Saturation field of competing exchange on the triangle-decorated Shastry–Sutherland lattice, J = (0.5, 0.4, 1, 0.8, −2)

Spins 1/2 sit on the infinite Shastry–Sutherland lattice with an extra site joined to both ends of every bond. Its 2D cell has 14 sites (A1 to A4, B1 to B8, C1, C2), and A2(0,1) is A2 shifted by (0,1) cells. Each cell's 30 bonds form five symmetry classes:
class 1, J₁ = 0.5: A1–A2, A1–A2(0,1), A1–A3, A1–A3(−1,0), A2–A4, A2–A4(−1,0), A3–A4, A3–A4(0,1) (original bonds, making a connected net)
class 2, J₂ = 0.4: A1–B2, A1–B3, A2–B1, A2–B5, A3–B7, A3–B8, A4–B4(1,0), A4–B6 (making three-site paths)
class 3, J₃ = 1: A1–B5, A1–B8, A2–B3(0,−1), A2–B4, A3–B2(1,0), A3–B6(0,1), A4–B1, A4–B7 (making three-site paths)
class 4, J₄ = 0.8: A1–A4(−1,1), A2–A3 (original bonds, making dimers)
class 5, J₅ = −2: A1–C2, A2–C1, A3–C1, A4–C2(1,−1) (making three-site paths)
H = Σ J Sᵢ·Sⱼ − h Σ Sᶻᵢ counts each bond once, with ħ = 1. Bound h*, the least h at which the fully polarized state is a ground state.

Bounds are rounded outwards (lower ones down, upper ones up). Gaps come from the printed bounds.

Let p₁, p₂, p₃, p₄, p₅ average the singlet projector Π = 1/4 − S·S by class, and n average ν = 1/2 − Sᶻ. A cell's energy exceeds the polarized state's by −4p₁ − 3.2 p₂ − 8p₃ − 1.6 p₄ + 8p₅ + 14hn. Since 0 ≤ Πᵢⱼ ≤ νᵢ + νⱼ, and the antiferromagnetic couplings sum to 5.6 at A1, 1.4 at B1 and 0 at C1, h* ≤ 5.6.

Give a magnon, or one flipped spin, the amplitudes u = −7, 7, 7, −7, 1, −1, −1, −1, 1, −1, 1, 1, 3, −3 on A1, A2, A3, A4, B1, B2, B3, B4, B5, B6, B7, B8, C1, C2 in every cell. A bond's Π is then (Δu)²/2, and by class Σ(Δu)² is 8 × 14² = 1568, 8 × 6² = 288, 8 × 8² = 512, 0 and 4 × 4² = 64. So h* ≥ (0.5 × 1568 + 0.4 × 288 + 512 − 2 × 64)/(2 × 222) = 1604/555 > 2.890.

This optimized state lies below the polarized one for h under its entry, by interval arithmetic.
state | h* ≥
one magnon, with Bloch phases (0°, 0°) per cell | 2.891
A search for compact bound states of two, three or four magnons found none that beats one magnon.

Spread the coefficients of −4p₁ − 3.2 p₂ − 8p₃ − 1.6 p₄ + 8p₅ + 14hn over a cluster to make an operator W, perhaps with added terms whose weights cancel over equivalent places. If W ≥ 0, then summing its symmetry copies shows that no state lies below the polarized one, so h* ≤ h. Here is one of 12 clusters tried with tuned weights, the best trade-off of bound and simplicity in its size range:
I, a class-1 bond with five of its 16 neighbours: A1, A2, A3, B8, C1, A4, B1
The table has the best h at which a search by Newton's method certified each, to 0.001, with the number of free weights in brackets.
cluster | sites | equal weights | tuned weights | added pair terms | added three-site terms | gap relative to 2.891 | seconds
I | 7 | 3.592 | 2.892 (2) | 2.892 (4) | 2.892 (10) | 0.035% | 0.6

At h = 2.9, number the sites of I from 1 to 7 and share out these weights evenly:
Π, class 1, total −4: −1.8 over 1–2, 3–6; −2.2 over 1–3, 2–6
Π, class 2, total −3.2: −3.2 over 2–7, 3–4
Π, class 3, total −8: −8 over 1–4, 6–7
Π, class 4, total −1.6: −1.6 over 2–3
Π, class 5, total 8: 8 over 2–5, 3–5
ν, A sites, total 11.6: 8.6 over 1, 6; 3 over 2, 3
ν, B sites, total 23.2: 23.2 over 4, 7
ν, C sites, total 5.8: 5.8 over 5
With 1 to 6 flipped spins, W's lowest levels are 0.0094, 0.94, 3.5, 6.8, 11, 26, and no other sector of flipped spins goes below the least of them. Interval Cholesky factorization proves W ≥ 0.0093 outside the polarized state, where it vanishes, so h* ≤ 2.9. The table's 2.892 comes from a separate certificate at that h, with the weights tuned to seven decimals.

The best upper bound is the table's entry for I with tuned weights, whose certificate isn't printed. So 2.891 ≤ h* ≤ 2.892. The two sides are only 0.001 apart.